Casimir bounds for spins 1 on a polyhedron of 12 triangles and 3 quadrilaterals

All 11 sites have spin s = 1. H = Σ J Sᵢ·Sⱼ over 24 bonds:
J = 2 on 1–2, 2–4, 2–6, 2–11, 3–10, 4–5, 4–10, 5–6, 5–7, 6–8, 7–8, 7–10, 8–9, 8–11, 10–11
J = −1 on 1–6, 1–8, 2–3, 3–4, 4–6, 4–7, 6–7, 7–9, 9–10
Bound E₀, the lowest of its 177,147 energies, by splitting H into solvable pieces.

Bounds, including those in the coupled state's steps, are rounded outwards (lower ones down, upper ones up). Gaps, the slack and its shares come from the printed numbers.

If H is a sum of pieces, E₀ is at least the sum of their lowest eigenvalues. S(A) sums the spins on the sites A, so S(A)² = Σ s(s+1) + 2Σ Sᵢ·Sⱼ. Two such spins of sizes a and b, coupled to c (written a ⊗ b → c), have S(A)·S(B) = [c(c+1) − a(a+1) − b(b+1)]/2. Images are under the 3 symmetries generated by (1 9 3)(2 8 10)(4 6 7).

Minimizing each bond, E₀ ≥ −15×2×1×(1 + 1) − 9×1×1 = −69. That would need S₂·S(1,4,6,11) = −4×2 = −8, below its minimum −5.

A star is a site with some of its neighbours. A linear program shares the couplings among stars:
  2 S₂·S(1,4,6,11) ≥ −2×1×(4 + 1) = −10; likewise S₈·S(6,7,9,11) and S₁₀·S(3,4,7,11)
  2 S₅·S(4,6,7) ≥ −2×1×(3 + 1) = −8
  −S₁·S₆ ≥ −1×1 = −1; likewise S₃·S₄ and S₇·S₉
  −S₁·S₈ ≥ −1×1 = −1; likewise S₂·S₃ and S₉·S₁₀
  −S₄·S₆ ≥ −1×1 = −1; likewise S₄·S₇ and S₆·S₇
So E₀ ≥ −3×10 − 8 − 3×1 − 3×1 − 3×1 = −47. Triangles and tetrahedra such as S(4,5,6,7)² gain nothing. Bicliques such as S(2,8)·S(1,6,11) gain nothing.

S(A)², S(B)² and S(A)·S(B) commute, so mixed pieces are solvable too, bonded or not:
  1.6 S₂·S(1,4,6,11) + 0.2 S(1,4,6,11)² is least at 1 ⊗ 4 → 3: 1.6×(−5) + 0.2×20 = −4 [3 images]
  −0.37 S₁·S(6,7,8) + 0.1 S(6,7,8)² is least at 1 ⊗ 1 → 2: −0.37×1 + 0.1×2 = −0.17 [3 images]
  −0.46 S₁·S(6,8,11) + 0.1 S(6,8,11)² is least at 1 ⊗ 2 → 3: −0.46×2 + 0.1×6 = −0.32 [3 images]
  0.2 S₂·S(1,6,11) + 0.03 S(1,6,11)² is least at 1 ⊗ 3 → 2: 0.2×(−4) + 0.03×12 = −0.44 [3 images]
  −0.4 S₄·S(1,3,6) + 0.085 S(1,3,6)² is least at 1 ⊗ 2 → 3: −0.4×2 + 0.085×6 = −0.29 [3 images]
  2 S₅·S(4,6,7) − 0.4 S(4,6,7)² is least at 1 ⊗ 3 → 2: 2×(−4) − 0.4×12 = −12.8
  −0.17 S₁·S(8,9) + 0.1 S(8,9)² is least at 1 ⊗ 0 → 1: −0.17×0 + 0.1×0 = 0 [3 images]
  −0.4 S₄·S(3,6) + 0.1 S(3,6)² is least at 1 ⊗ 2 → 3: −0.4×2 + 0.1×6 = −0.2 [3 images]
  −1.06 S₄·S₁₁ ≥ −1.06×1×1 = −1.06; likewise S₆·S₁₁ and S₇·S₁₁
Pairs in several pieces get their full J: 1.6 + 2×0.2 = 2 on 1–2, 2–4, 2–6, 2–11; 0.17 − 0.17 = 0 on 1–3; 0.4 − 0.4 = 0 on 1–4; 0.4 + 0.17 + 0.06 − 0.37 − 2×0.4 − 0.46 = −1 on 1–6; 0.2 + 0.17 − 0.37 = 0 on 1–7; −0.17 − 0.37 − 0.46 = −1 on 1–8; 0.4 + 0.06 − 0.46 = 0 on 1–11; 0.4 + 0.2 − 2×0.4 − 0.8 = −1 on 4–6; 2×0.4 + 0.2 + 0.06 − 1.06 = 0 on 4–11 (and pairs equivalent by symmetry). Subtract the squares' s(s+1) terms, 5.235×2 = 10.47. So E₀ ≥ −3×4 − 3×0.17 − 3×0.32 − 3×0.44 − 3×0.29 − 12.8 − 3×0.2 − 3×1.06 − 10.47 = −42.71.

Any state's mean energy bounds E₀ from above. A collinear state with 2, 5, 8, 10 down frustrates 1–8, 2–3, 9–10 and gives −15×2 − 6×1 + 3×1 = −33. In a coupled state Sᵢ acts as gᵢS(A) (projection theorem), with g = 1 at first. Joining A to B adds the energy K times the product S(A)·S(B), where K = Σ J gᵢgⱼ over the bonds between them:
  Align S(6,7,9,11) to 4: g = 1/4, inner bonds −2×1×1 = −2.
  S(6,7,9,11) with S₈, 4 ⊗ 1 → 3: product (12 − 20 − 2)/2 = −5, K = 4×2×(1/4) = 2, energy −10; g scales by (20 − 5)/12 = 5/4 and −1/4.
  S₄ with S(6,7,8,9,11), 1 ⊗ 3 → 4: product (20 − 2 − 12)/2 = 3, K = −2×1×(5/16) = −0.625, energy −1.875; g scales by (2 + 3)/20 = 1/4 and 3/4.
  S(4,6,7,8,9,11) with S₅, 4 ⊗ 1 → 3: product (12 − 20 − 2)/2 = −5, K = 2×(1/4) + 2×2×(15/64) = 1.4375, energy −7.1875; g scales by (20 − 5)/12 = 5/4 and −1/4.
  S₁ with S(4…9,11), 1 ⊗ 3 → 4: product (20 − 2 − 12)/2 = 3, K = −1×(75/256) − 1×(−15/64) = −15/256, energy −45/256; g scales by (2 + 3)/20 = 1/4 and 3/4.
  S(1,4…9,11) with S₂, 4 ⊗ 1 → 3: product (12 − 20 − 2)/2 = −5, K = 2×(1/4) + 2×(15/64) + 2×2×(225/1024) = 473/256, energy −2365/256; g scales by (20 − 5)/12 = 5/4 and −1/4.
  S(1,2,4…9,11) with S₃, 3 ⊗ 1 → 4: product (20 − 12 − 2)/2 = 3, K = −1×(−1/4) − 1×(75/256) = −11/256, energy −33/256; g scales by (12 + 3)/20 = 3/4 and 1/4.
  S(1…9,11) with S₁₀, 4 ⊗ 1 → 3: product (12 − 20 − 2)/2 = −5, K = 2×(1/4) + 2×(225/1024) + 2×2×(3375/16384) − 1×(3375/16384) > 1.5574, energy < −7.787.
So E₀ ≤ −2 − 10 − 1.875 − 7.1875 − 45/256 − 2365/256 − 33/256 − 7.787 < −38.392, with S = 3.

method | certified E₀ | relative gap to −40.196
24 bonds | ≥ −69.000 | 72%
+ 269 stars | ≥ −47.000 | 17%
+ 14 triangles and tetrahedra | ≥ −47.000 | 17%
+ 30 bicliques | ≥ −47.000 | 17%
25 pieces as above | ≥ −42.710 | 6.3%
best mixed pieces found on pairs, ≤ 6 connected sites, stars or bicliques (0.3 s) | ≥ −42.111 | 4.8%
SDP, ⟨O†O⟩ ≥ 0 for O linear in the spins (19 moments, <0.1 s) | ≥ −66.001 | 64%
SDP, O quadratic (533 moments, 0.6 s) | ≥ −40.448 | 0.63%
collinear | ≤ −33.000 | 18%
coupled | ≤ −38.392 | 4.5%
matrix-product state (80 multiplets kept, S = 3, 2 s) | ≤ −40.196 | 0

Uncertified ⟨Sᵢ·Sⱼ⟩, averaged over images, in the matrix-product state (coupled state in brackets): −1.355 (−1.250) on 1–2, 0.896 (0.919) on 1–6, −0.640 (−0.828) on 1–8, −1.122 (−1.151) on 2–4, −1.170 (−1.149) on 2–6, −1.170 (−1.126) on 2–11, −1.272 (−1.198) on 4–5, 0.965 (0.958) on 4–6. The last split's slack, −40.196 + 42.71 = 2.514, divides among its pieces by how far their means in that state (from unrounded correlations) exceed their minima:
piece | mean | minimum | share with images
2 S₅·S(4,6,7) − 0.4 S(4,6,7)² | −12.35 | −12.8 | 18%
−0.46 S₁·S(6,8,11) + 0.1 S(6,8,11)² | −0.19 | −0.32 | 16%
−0.4 S₄·S(1,3,6) + 0.085 S(1,3,6)² | −0.165 | −0.29 | 15%
1.6 S₂·S(1,4,6,11) + 0.2 S(1,4,6,11)² | −3.887 | −4 | 13%
−0.37 S₁·S(6,7,8) + 0.1 S(6,7,8)² | −0.064 | −0.17 | 13%
−0.17 S₁·S(8,9) + 0.1 S(8,9)² | 0.100 | 0 | 12%
−1.06 S₄·S₁₁ | −1.009 | −1.06 | 6%
0.2 S₂·S(1,6,11) + 0.03 S(1,6,11)² | −0.395 | −0.44 | 5%
−0.4 S₄·S(3,6) + 0.1 S(3,6)² | −0.180 | −0.2 | 2%